Closed walks for free fermions on an infinite strip of fused hexagons

Each site has one fermion mode, and the number of particles is free. H is the sum of h over all shifts of the site numbers by multiples of 4. Enclose the ground-state energy per cell, e₀, for
  (a) h = (−3c₁†c₂ − 2c₁†c₃ − 2c₂†c₄ − 2c₃†c₅ − 2c₄†c₆ + h.c.) − c₁†c₁ − c₂†c₂ + c₃†c₃ + c₄†c₄
  (b) h = (−2c₁†c₂ − c₁†c₃ − c₂†c₄ − c₃†c₅ − c₄†c₆ + h.c.)
  (c) h = (−2c₁†c₂ − 2c₁†c₃ − 2c₂†c₄ − c₃†c₅ − c₄†c₆ + h.c.)
  (d) h = (c₁†c₂ − c₁†c₃ − c₂†c₄ − c₃†c₅ − c₄†c₆ + h.c.) + c₁†c₁ + c₂†c₂ + c₃†c₃ + c₄†c₄

Bounds, including intermediate ones, are rounded outwards (lower ones down, upper ones up). Percentages come from the rounded numbers as printed.

(a) Let T be the one-particle matrix, with traces per cell. Filling its negative levels gives e₀ = (tr T − S)/2, with S = tr |T|. S is bounded through the traces of powers of T, which are sums over closed walks. Here tr T = 0. Applied to each site's unit vector, T, T² and T³ give the nonzero amplitudes (with × marking repeats)
  site 1 (and 2, in another order): {−3, −2 ×2, −1}, {4 ×2, 6 ×3, 18}, {−84, −44 ×2, −36, −24 ×2, −8 ×2, −6 ×2, −4 ×2}
  site 3 (and 4): {−2 ×2, 1}, {4 ×2, 6 ×2, 9}, {−44 ×2, −24, −12 ×2, −8 ×2, −6 ×2, 4 ×2, 9}
Their squared norms add up to tr T² = 2·18 + 2·9 = 54, tr T⁴ = 2·464 + 2·185 = 1298 and tr T⁶ = 2·13608 + 2·5049 = 37314. By Hölder's inequality, √((tr T²)³/tr T⁴) ≤ S ≤ √(n tr T²) for n sites. That is √(54³/1298) ≤ S ≤ √(4·54), or 11.0142 ≤ S ≤ 14.6970.

By the rows' sums of absolute values, every level has a size x between 0 and 8. Sum over the levels a polynomial that is nonnegative there, and whose only odd power is x:
  (x − 3)²(8 − x)(x + 14) = −x⁴ + 139x² − 726x + 1008, so S ≤ (−1298 + 139·54 + 1008·4)/726 = 5120/363 ≤ 14.1047
  (x² − 8x + 13)²(x² + 16x + 77) = x⁶ − 89x⁴ + 3771x² − 13312x + 13013, so S ≤ (37314 − 89·1298 + 3771·54 + 13013·4)/13312 ≤ 13.3322
Finally, e₀ = −S/2.

Hence −6.6661 ≤ e₀ ≤ −5.5071, a gap of 21% of the upper bound's depth below the spectrum's mean (at 0). A grid of wavevectors gives −6.455 (uncertified).

(b) Here tr T = 0. Applied to each site's unit vector, T, T² and T³ give the nonzero amplitudes
  site 1 (and 2): {−2, −1 ×2}, {1 ×2, 2 ×2, 6}, {−16, −7 ×2, −4 ×2, −1 ×2}
  site 3 (and 4): {−1 ×2}, {1 ×2, 2 ×3}, {−7 ×2, −4, −2 ×2, −1 ×2}
So tr T² = 2·6 + 2·2 = 16, tr T⁴ = 2·46 + 2·14 = 120 and tr T⁶ = 2·388 + 2·124 = 1024. By Hölder's inequality, √(16³/120) ≤ S ≤ √(4·16), or 5.8423 ≤ S ≤ 8.

Now x ≤ 4:
  (2x − 3)²(4 − x)(x + 7) = −4x⁴ + 139x² − 363x + 252, so S ≤ (−4·120 + 139·16 + 252·4)/363 = 2752/363 ≤ 7.5813
  (x² − 4x + 3)²(x² + 8x + 19) = x⁶ − 23x⁴ + 235x² − 384x + 171, so S ≤ (1024 − 23·120 + 235·16 + 171·4)/384 = 677/96 ≤ 7.0521
  x(2x − 5)²(4 − x)(36x² + 324x + 845) = −144x⁶ + 4504x⁴ − 56325x² + 84500x, so S ≥ (144·1024 − 4504·120 + 56325·16)/84500 ≥ 6.0139
Finally, e₀ = −S/2.

Hence −3.5261 ≤ e₀ ≤ −3.0069, a gap of 17% of the upper bound's depth below the spectrum's mean (at 0). A grid of wavevectors gives −3.355.

(c) Here tr T = 0. Applied to each site's unit vector, T, T² and T³ give the nonzero amplitudes
  site 1 (and 2): {−2 ×2, −1}, {2 ×3, 4, 9}, {−28, −20, −13, −8 ×2, −4, −2}
  site 3 (and 4): {−2, −1}, {2 ×3, 4, 5}, {−20, −13, −10, −4 ×3, −2}
So tr T² = 2·9 + 2·5 = 28, tr T⁴ = 2·109 + 2·53 = 324 and tr T⁶ = 2·1501 + 2·721 = 4444. By Hölder's inequality, √(28³/324) ≤ S ≤ √(4·28), or 8.2312 ≤ S ≤ 10.5831.

Now x ≤ 5:
  (2x − 5)²(5 − x)(x + 10) = −4x⁴ + 275x² − 1125x + 1250, so S ≤ (−4·324 + 275·28 + 1250·4)/1125 ≤ 10.1369
  (x² − 5x + 5)²(x² + 10x + 30) = x⁶ − 35x⁴ + 575x² − 1250x + 750, so S ≤ (4444 − 35·324 + 575·28 + 750·4)/1250 = 9.7632
  x(x − 3)²(5 − x)(11x² + 121x + 384) = −11x⁶ + 518x⁴ − 9531x² + 17280x, so S ≥ (11·4444 − 518·324 + 9531·28)/17280 = 1849/216 ≥ 8.5601
Finally, e₀ = −S/2.

Hence −4.8816 ≤ e₀ ≤ −4.2800, a gap of 14% of the upper bound's depth below the spectrum's mean (at 0). A grid of wavevectors gives −4.745.

(d) Here tr T = 4. Applied to each site's unit vector, T, T² and T³ give the nonzero amplitudes
  site 1 (and 2): {−1 ×2, 1 ×2}, {−2 ×2, −1 ×2, 1 ×2, 2, 4}, {−7 ×2, −3 ×2, −1 ×2, 2 ×2, 3 ×2, 8, 10}
  site 3 (and 4): {−1 ×2, 1}, {−2 ×2, −1 ×2, 1 ×2, 3}, {−7 ×2, −3 ×2, −1 ×2, 1 ×2, 2, 3 ×2, 7}
So tr T² = 2·4 + 2·3 = 14, tr T⁴ = 2·32 + 2·21 = 106 and tr T⁶ = 2·308 + 2·191 = 998. By Hölder's inequality, √(14³/106) ≤ S ≤ √(4·14), or 5.0879 ≤ S ≤ 7.4834.

Now x ≤ 4:
  (2x − 3)²(4 − x)(x + 7) = −4x⁴ + 139x² − 363x + 252, so S ≤ (−4·106 + 139·14 + 252·4)/363 = 230/33 ≤ 6.9697
  (x² − 4x + 3)²(x² + 8x + 19) = x⁶ − 23x⁴ + 235x² − 384x + 171, so S ≤ (998 − 23·106 + 235·14 + 171·4)/384 = 1267/192 ≤ 6.5990
  x(2x − 5)²(4 − x)(36x² + 324x + 845) = −144x⁶ + 4504x⁴ − 56325x² + 84500x, so S ≥ (144·998 − 4504·106 + 56325·14)/84500 ≥ 5.3826
Finally, e₀ = (4 − S)/2.

Hence −1.2995 ≤ e₀ ≤ −0.6913, a gap of 23% of the upper bound's depth below the spectrum's mean (at 2). A grid of wavevectors gives −1.088.